A moment hierarchy for spins 3/2 on a polyhedron of 6 quadrilaterals and 6 pentagons

All 17 sites have spin s = 3/2. H = Σ J Sᵢ·Sⱼ over 27 bonds:
J = 1 on the path 1–2–…–17, 1–5, 1–8, 2–9, 3–14, 4–13, 6–12, 7–11, 9–17, 10–16, 11–15, 14–17
It has 1.7×10¹⁰ states and 6 site symmetries. Enclose its ground-state energy E₀.

Bounds are rounded outwards (lower ones down, upper ones up). Gaps and percentages come from the printed bounds.

Luttinger–Tisza. As a matrix, J + diag(μ) ⪰ 0 for μ = 2.6 on {1,4,6}, 2.19 on {2,3,7,8,12,13}, 2.33 on {5}, 3.5 on {9,11,14}, 2.76 on {10,15,17} and 2.95 on {16}. Then H + ½Σ μSᵢ² is a sum of squares, and E₀ ≥ −½Σ μ s(s+1) = −½(3×2.6×3.75 + 6×2.19×3.75 + 2.33×3.75 + 3×3.5×3.75 + 3×2.76×3.75 + 2.95×3.75) ≥ −84.375. With s² instead, unentangled states have ⟨H⟩ ≥ −50.625.

Or split H into solvable pieces and their symmetry images, and add up the minima. S(A) sums the spins on the sites A:
  0.5 S₉·S(2,8,10,17) ≥ −0.5×(3/2)×(6 + 1) = −5.25; likewise S₁₁·S(7,10,12,15) and S₁₄·S(3,13,15,17)
  0.5 S₁·S(2,5,8) ≥ −0.5×(3/2)×(9/2 + 1) = −4.125; likewise S₄·S(3,5,13) and S₆·S(5,7,12)
  0.5 S₂·S(1,3,9) ≥ −0.5×(3/2)×(9/2 + 1) = −4.125 [6 images]
  0.5 S₅·S(1,4,6) ≥ −0.5×(3/2)×(9/2 + 1) = −4.125
  0.5 S₁₀·S(9,11,16) ≥ −0.5×(3/2)×(9/2 + 1) = −4.125; likewise S₁₅·S(11,14,16) and S₁₇·S(9,14,16)
  0.5 S₁₆·S(10,15,17) ≥ −0.5×(3/2)×(9/2 + 1) = −4.125
Pairs in several pieces get their full J: 2×0.5 = 1 on 1–2, 1–5, 2–3, 2–9, 9–10, 10–16 (and pairs equivalent by symmetry). So E₀ ≥ −3×5.25 − 3×4.125 − 6×4.125 − 4.125 − 3×4.125 − 4.125 = −73.5. Luttinger–Tisza's optimum would make 0.5 S₁₆·S(10,15,17) ≈ −5.5, below its minimum.

Matrix-product states of spin 3/2 keeping 10, 30, 100 and 300 multiplets (27 s) certify E₀ ≤ −57.919, −60.052, −60.703 and −60.796. From below, minimize ⟨H⟩ over moments that obey ⟨O†O⟩ ≥ 0 for O in a growing span of operators, and two commutator conditions that any ground state meets. Quadratics are Sᵢ·Sⱼ, Sᵢ×Sⱼ and the symmetric traceless tensors SᵢᵃSⱼᵇ (also with i = j). Gaps are relative to the best trial energy, −60.796:
  the identity and the 17 spins, which is Luttinger–Tisza with the best μ (31 moments, <0.1 s): E₀ ≥ −84.322, gap 39%
  + quadratics on the 27 bonds (303 moments, <0.1 s): E₀ ≥ −63.686, gap 4.8%
  + quadratics on 75 pairs within distance 2 (1206 moments, 1 s): E₀ ≥ −63.016, gap 3.7%
  + quadratics on all 136 pairs (1682 moments, 5 s): E₀ ≥ −62.327, gap 2.5%
  + ⟨[H, Sᵢ·Sⱼ×Sₖ]⟩ = 0 (1682 moments, 5 s): E₀ ≥ −62.247, gap 2.4%
  + ⟨[O†, [H, O]]⟩ ≥ 0 (1682 moments, 15 s): E₀ ≥ −61.977, gap 1.9%
So −3.6458 ≤ E₀/17 ≤ −3.5762. Entanglement gains at least −50.625 + 60.796 = 10.171, and the enclosure's width, 1.181, is 12% of that.

The quadratics gain 21.995 in reaching −62.327. That bound falls to −64.515 (10% of the gain lost) without Sᵢ·Sⱼ, falls to −75.875 (62% of the gain lost) without Sᵢ×Sⱼ and falls to −62.354 (under 1% of the gain lost) without the tensors.

Uncertified mean ⟨Sᵢ·Sⱼ⟩ in the last relaxation (trial state in brackets), for 43 of the 136 pairs:
  distance 1: −2.52 (−2.50) on 6 pairs like 1–2, −2.10 (−2.05) on 3 pairs like 1–5, −1.80 (−1.57) on 3 pairs like 2–3, −2.24 (−2.22) on 6 pairs like 2–9, −2.30 (−2.27) on 6 pairs like 9–10, −2.66 (−2.65) on 3 pairs like 10–16
  distance 2: 0.37 (0.22) on 6 pairs like 1–3
  distance 3: −1.45 (−1.52) on 6 pairs like 1–10
  distance 4: −0.94 (−1.10) on 3 pairs like 1–15
  distance 5: −1.60 (−1.73) on 5–16
The pieces' gap of 21% arises as the trial state's unrounded correlations give 0.5 S₉·S(2,8,10,17) ≈ −4.49 against −5.25, 0.5 S₁·S(2,5,8) ≈ −3.53 against −4.125, 0.5 S₂·S(1,3,9) ≈ −3.15 against −4.125, 0.5 S₅·S(1,4,6) ≈ −3.1 against −4.125, 0.5 S₁₀·S(9,11,16) ≈ −3.60 against −4.125 and 0.5 S₁₆·S(10,15,17) ≈ −3.97 against −4.125.

With ⟨H⟩ at most the trial energy, quadratics and commutators certify that in any ground state ⟨Sᵢ·Sⱼ⟩, averaged over the 3 pairs like 2–3, is in [−2.68, −0.32], out of [−3.75, 2.25]. Likewise S(S+1) ≤ 14.9, so the total spin is at most 5/2.